The 5fφ level of LiH³⁺ at R = 2.5 bohr

An electron in ℝ³ has H = −½Δ − 3/r_A − 1/r_B in atomic units, with A and B fixed 2.5 apart. In ξ = (r_A+r_B)/2.5 and η = (r_B−r_A)/2.5, 5fφ has axial angular momentum m = 3, one node in ξ and no node in η. We enclose the 5fφ eigenvalue E.

Bounds are rounded outwards (lower ones down, upper ones up). Gaps and percentages come from the printed numbers, unless stated otherwise.

At R = 0 the level is the 5f state of charge 4, at −8/25. At large R, 5fφ becomes A's n = 5 parabolic state with n₁ = 1, n₂ = 0, at −9/50. The united-atom series −8/25 + (8/2625)R² estimates −0.3010, without proof.

With E = −(8/25)p², 2r_Ar_B(H−E) splits into
X = −∂(ξ²−1)∂ + 9/(ξ²−1) + p²(ξ²−1) − 10ξ on ξ > 1 and Y = −∂(1−η²)∂ + 9/(1−η²) + p²(1−η²) − 5η on |η| < 1.
Let α be X's second eigenvalue, and β Y's lowest. Both grow with p, and they cancel at the p of 5fφ. So any p and λ with α ≥ λ ≥ −β prove E ≥ −(8/25)p², and the reverse inequalities prove the reverse.

For a lower bound take p = 0.98 and λ = −12.4, and put ν = 10/2p = 250/49 and x = 1.96(ξ−1). Expand in Laguerre functions, f = x^(3/2) e^(−x/2) Σ cₖLₖ⁽³⁾(x), whose squared norms go as the binomials C(k+3,3). X is the diagonal 3.92(k+2) − ν(ν−1) − 10, plus D†D with D = x d/dx + x/2 − 201/49, minus 8.82/(x+3.92). D†D is a sum of squares that link neighbouring k. The last term is −9/4 plus more squares, since f²x/(x+3.92) is the minimum of (f−d)² + xd²/3.92 over a second series d with coefficients dₖ. Dropping the squares that reach k ≥ 4 can only lower X + 12.4. It leaves a diagonal tail ≥ 2.74 and this form, exact in the proof and rounded here:
−12.94c₀² − 36.08c₁² − 50.99c₂² − 23.58c₃² + (2.602c₀ + 4c₁)² + 4(1.602c₁ + 5c₂)² + 10(0.6020c₂ + 6c₃)² + 2.25(c₀ − d₀)² + 9(c₁ − d₁)² + 22.5(c₂ − d₂)² + 45(c₃ − d₃)² + 2.296(d₀ − d₁)² + 11.48(d₁ − d₂)² + 34.44(d₂ − d₃)².
Gaussian elimination, here and below on the exact form, gives the pivots 4.55 (d₀), −5.03 (c₀), 21.9 (d₁), 14.8 (c₁), 60.0 (d₂), 4.37 (c₂), 52.7 (d₃), 82.5 (c₃). Each negative one counts an eigenvalue under λ, and with one negative pivot, α ≥ −12.4.

On series Σ (2l+1)uₗPₗ⁽³⁾(η) of associated Legendre functions, Y − 12.4 has the form Σ C(l+3,6)[(2l+1)(l²+l−17.4)uₗ² + 5(l+4)(uₗ−uₗ₊₁)² + 0.9604(l+4)(l+5)(uₗ−uₗ₊₂)²/(2l+3)]. Dropping the squares that reach l ≥ 7 leaves a tail ≥ 38.6 and this symmetric 4×4 band matrix:
l | diagonal | to l+1 | to l+2 | pivot
3 | 3.176 | −35 | −5.976 | 3.18
4 | 522.8 | −280 | −44.00 | 137
5 | 5427 | −1260 | – | 4543
6 | 28167 | – | – | 27739
With no negative pivot, β ≥ 12.4 and E ≥ −(8/25)(0.98)² ≥ −0.3074.

For an upper bound keep every square, but set the coefficients with k ≥ 4 or l ≥ 7 to zero, which can only raise α and β. At p = 0.975, λ = −12.55 and ν = 200/39, X + 12.55 gives
−13.07c₀² − 36.68c₁² − 52.70c₂² − 27.41c₃² + (2.628c₀ + 4c₁)² + 4(1.628c₁ + 5c₂)² + 10(0.6282c₂ + 6c₃)² + 20(−0.3718c₃)² + 2.25(c₀ − d₀)² + 9(c₁ − d₁)² + 22.5(c₂ − d₂)² + 45(c₃ − d₃)² + 2.308(d₀ − d₁)² + 11.54(d₁ − d₂)² + 34.62(d₂ − d₃)² + 80.77d₃²,
with pivots 4.56 (d₀), −5.02 (c₀), 21.9 (d₁), 15.0 (c₁), 60.2 (d₂), 1.62 (c₂), 122 (d₃), −554 (c₃), so α < −12.55. Y − 12.55 gives Σ C(l+3,6)[(2l+1)(l²+l−17.55)uₗ² + 5(l+4)(uₗ−uₗ₊₁)² + 0.950625(l+4)(l+5)(uₗ−uₗ₊₂)²/(2l+3)], which is about −7.2 at (u₃, u₄, u₅, u₆) = (11, 1, 0, 0). So β < 12.55 and E < −0.3042.

Keeping N Laguerre and L Legendre terms, and tuning p, gives these bounds on E. The spreads are the distances between the two bounds on α, and on β, at the true p.
N | L | α spread | β spread | lower | upper | gap/(−E) | time
0 | 0 | – | – | −0.557 | none | – | 6 ms
3 | 2 | 1 | 1 | −0.330 | −0.304 | 8.5% | 9 ms
4 | 4 | 0.0009 | 0.0006 | −0.305700 | −0.305677 | 0.0075% | 8 ms
5 | 6 | 4×10⁻⁵ | 5×10⁻⁸ | −0.30568523 | −0.30568463 | 0.00020% | 8 ms
6 | 6 | 4×10⁻⁶ | 5×10⁻⁸ | −0.305684974 | −0.305684921 | 1.7×10⁻⁵% | 8 ms
8 | 6 | 7×10⁻⁸ | 5×10⁻⁸ | −0.3056849486 | −0.3056849468 | 5.9×10⁻⁷% | 10 ms
The first row, with no squares, solves 12p + 5/p − 25/p² = 5.25. With long cuts but one whole group of squares omitted, the bound is −0.408 without D†D (33% too low), −0.382 without 5(1−η) (25% too low), −0.323 without the differences of the dₖ (5.7% too low) and −0.319 without p²(1−η²) (4.4% too low). The estimate −0.3010 was 1.5% too high.

Uncertified, the eigenfunctions of X and Y for 5fφ have ⟨ξ⟩ = 4.217, ⟨ξ²⟩ = 23.42, ⟨η⟩ = 0.140 and ⟨η²⟩ = 0.126. So ⟨1/r_A⟩ = (4/5)(4.217 + 0.140)/(23.42 − 0.126) = 0.150, ⟨1/r_B⟩ = (4/5)(4.217 − 0.140)/(23.42 − 0.126) = 0.140. Their unrounded values give ⟨−½Δ⟩ = 0.283 and, by the virial theorem, dE/dR = 0.0090.

Going through the components of 5f, cuts that reach a gap of 0.01% before rounding give:
level | ξ, η nodes | p | N | L | E
5fσ | 1, 3 | 1.0 | 5 | 7 | [−0.34044, −0.34040]
5fπ | 1, 2 | 1.0 | 5 | 6 | [−0.32995, −0.32991]
5fδ | 1, 1 | 1.0 | 4 | 5 | [−0.31716, −0.31713]
5fφ | 1, 0 | 0.98 | 4 | 4 | [−0.30570, −0.30567]
This proves 5fσ < 5fπ < 5fδ < 5fφ.